Temple's inequality for a Morse-like well

A particle on the line has H = −d²/dx² + V with V = (1/20)e^(−3x) − e^(−x) (ħ²/2m = 1). E₀ is its lowest energy. Enclose E₀ from the mean and variance of H in simple states, with a proved bound on the next level.

Bounds are rounded outwards (lower ones down, upper ones up). Gaps and percentages come from the rounded numbers as printed.

Put y = e^(−x) > 0, so that y′ = −y and V = y³/20 − y.

Let E₁ be the bottom of the rest of the spectrum. The Morse potential V₀ = y²/4 − 3y/2 has levels eₙ = −(1 − n)² for n < 1, and a continuum from 0. Since
  V − V₀ = y³/20 − y²/4 + y/2 = (1/20)y(y − 5/2)² + 3y/16 ≥ 0
min–max gives E₁ ≥ 0.

If E₁ ≥ ρ, then (H − E₀)(H − ρ) ≥ 0, so a state of mean energy η < ρ and variance σ² gives Temple's bounds η − σ²/(ρ − η) ≤ E₀ ≤ η. Take ρ = 0.

For ψ = φ = y^(5/6) e^(−2y/3), (H + 25/36)ψ = (y³/20 − 4y²/9 + 7y/9)φ. Averaging over the normalized φ², ⟨yⁿ⁺¹⟩/⟨yⁿ⟩ = (3n + 5)/4, so ⟨y⟩ = 5/4, ⟨y²⟩ = 5/2, ⟨y³⟩ = 55/8, ⟨y⁴⟩ = 385/16, ⟨y⁵⟩ = 6545/64 and ⟨y⁶⟩ = 32725/64. Then
  (ψ, (H + 25/36)ψ) = ⟨y³/20 − 4y²/9 + 7y/9⟩ = 11/32 − 10/9 + 35/36 = 59/288
  ‖(H + 25/36)ψ‖² = ⟨y⁶/400 − 2y⁵/45 + 223y⁴/810 − 56y³/81 + 49y²/81⟩ = 1309/1024 − 1309/288 + 17171/2592 − 385/81 + 245/162 = 9709/82944
so η = −25/36 + 59/288 = −47/96 and σ² = 9709/82944 − (59/288)² = 173/2304. Thus E₀ ≥ −47/96 − (173/2304)/(47/96) = −967/1504 > −0.643.

So −0.643 ≤ E₀ ≤ −0.489, a gap of 30% of the binding energy. Numerically (uncertified) E₀ ≈ −0.5068. On the same scale the lower bound misses it by 27%, and the upper by 3.5%. By Eckart's inequality this state has a squared overlap of at least (ρ − η)/(ρ − E₀) ≥ (47/96)/(0.643) ≥ 0.76 with the true one.